21 + 6 unequal charges on the sphere S² with the Coulomb repulsion 1/r

27 classical particles lie on the unit sphere in ℝ³: 21 of kind A with charge q = 1 and 6 of kind B with charge q = 10. A pair at chord distance r has the energy qq′ times 1/r. Enclose the lowest total energy E₀.

Bounds are rounded outwards (lower ones down, upper ones up). Unless stated otherwise, gaps come from the printed bounds.

With t = x·y = 1 − r²/2, two unit charges have f(t) = 1/(2 − 2t)^(1/2). The zonal polynomials of S² are P₁ = t, P₂ = (3t² − 1)/2, P₃ = (5t³ − 3t)/2, P₄ = (35t⁴ − 30t² + 3)/8, … By the addition theorem, Σ_ij z_i z_j P_k(t_ij) ≥ 0 for any weights z.

First take z = q. Then any h = Σ c_k P_k ≤ f with c₁, c₂, … ≥ 0 gives E₀ ≥ [6561c₀ − 621h(1)]/2, as Σq = 81 and Σq² = 621. That is the Delsarte–Yudin problem for M = 243/23 ≈ 10.565 equal particles. If their low multipoles vanished, a particle's partners would have Σ t^j = M⟨t^j⟩ − 1, with the uniform average ⟨t^j⟩, that is −1, 2.5217, −1, 1.113, −1, … The best h of degree m touches f at the nodes t of their Gauss or Radau rule, with weights w, and proves 310.5 Σ w f. The table uses the unrounded t and w.
m | t (w) | f(t) | lower bound
1 | −0.105 (9.57) | 0.6728 | 1998
2 | −1 (2.29), 0.178 (7.27) | 0.5000, 0.7798 | 2116
3 | −0.657 (4.33), 0.353 (5.24) | 0.5493, 0.8788 | 2167.0
4 | −1 (0.72), −0.514 (4.12), 0.389 (4.73) | 0.5000, 0.5746, 0.9044 | 2173.9

A single h touches f at the same t for all pairs, whatever their charges. Instead give pairs of the kinds a and b their own h_ab = c_ab + Σ G_k[a, b] P_k ≤ f. If the matrices G_k are positive semidefinite, each multipole term T_k = ½ Σ_ij q_i q_j G_k[a_i, a_j] P_k(t_ij) is nonnegative, and E is a constant plus Σ_pairs qq′(f − h_ab) + Σ T_k. A certificate of degree 4, checked in interval arithmetic, is
h_AA = 0.84569 + 0.6573 P₁ + 0.4687 P₂ + 0.3365 P₃ + 0.1794 P₄
h_AB = 0.83932 + 0.5483 P₁ + 0.3108 P₂ + 0.1433 P₃ + 0.0414 P₄
h_BB = 0.80549 + 0.4574 P₁ + 0.2061 P₂ + 0.0642 P₃ + 0.0096 P₄
The G_k pass an exact positivity test, with determinants 1.6×10⁻⁵, 2.4×10⁻⁶, 0.0011, 8.3×10⁻⁶. The constant is qq′c_ab for each pair, less ½q² Σ_k G_k[a, a] for each particle:
E₀ ≥ 210 × 0.84569 + 1260 × 0.83932 + 1500 × 0.80549 − 10.5 × 1.6419 − 300 × 0.7373 = 2204.94315.

Semidefinite programs give the best certificates. The middle columns are the dual optimum's nearest shell with at least 0.05 partners, as t (partners), and are uncertified.
degree | A around A | A around B | B around B | lower bound | seconds
1 | 0.068 (20) | −0.047 (21) | −0.176 (5) | 2002 | 0.05
2 | 0.42 (17) | 0.259 (15.01) | 0.058 (4.01) | 2126 | 0.07
4 | 0.763 (9.4) | 0.504 (8.89) | 0.179 (3.23) | 2205.0 | 0.1
6 | 0.842 (5.39) | 0.556 (8.84) | 0.161 (3.06) | 2218.27 | 0.2
9 | 0.883 (2.22) | 0.624 (8.67) | 0.116 (1.76) | 2226.14 | 0.3
15 | 0.877 (2.14) | 0.638 (8.12) | 0.151 (1.12) | 2226.894 | 0.5
24 | 0.877 (2.14) | 0.638 (8.12) | 0.152 (1.12) | 2226.894 | 0.99

The best of 800 numerical descents (point group C1) has its nearest pairs in these ranges (up to four in a row).
pairs | t (partners) | energy of all such pairs
A around A | 0.91 to 0.82 (2.48), 0.75 (0.1), 0.65 to 0.25 (3.33), 0.19 to −0.64 (11.24) | 183.56823
A around B | 0.67 to 0.58 (7.17), 0.51 (0.17), 0.42 to 0.22 (3), 0.16 to 0.15 (0.33) | 1038.47591
B around B | 0.24 to 0.13 (1.67), −0.09 to −0.19 (2.33), −0.92 to −1 (1) | 1005.80393
So 2226.894 ≤ E₀ ≤ 2227.849. Relative to the correlation energy (the 742.2 saved over random positions), the gap is 7.3% with a single h of degree 4, and with matrices 30% at degree 1, 14% at 2, 3.1% at 4, 1.3% at 6, 0.23% at 9, 0.13% at 15 and 0.13% at 24.

From unrounded values, the last gap comes from f − h on AB pairs (23%), f − h on AA pairs (14%), f − h on BB pairs (12%), T₈ (7%) and other terms, each no larger (44% in all). In the degree-24 certificate, the top eigenvectors of G₁, G₂, …, times the charges, weight a B 7.68, 5.69, 3.65, 1.74, 0.15, −0.99, −1.53, −1.42 times as much as an A, against the charge ratio 10.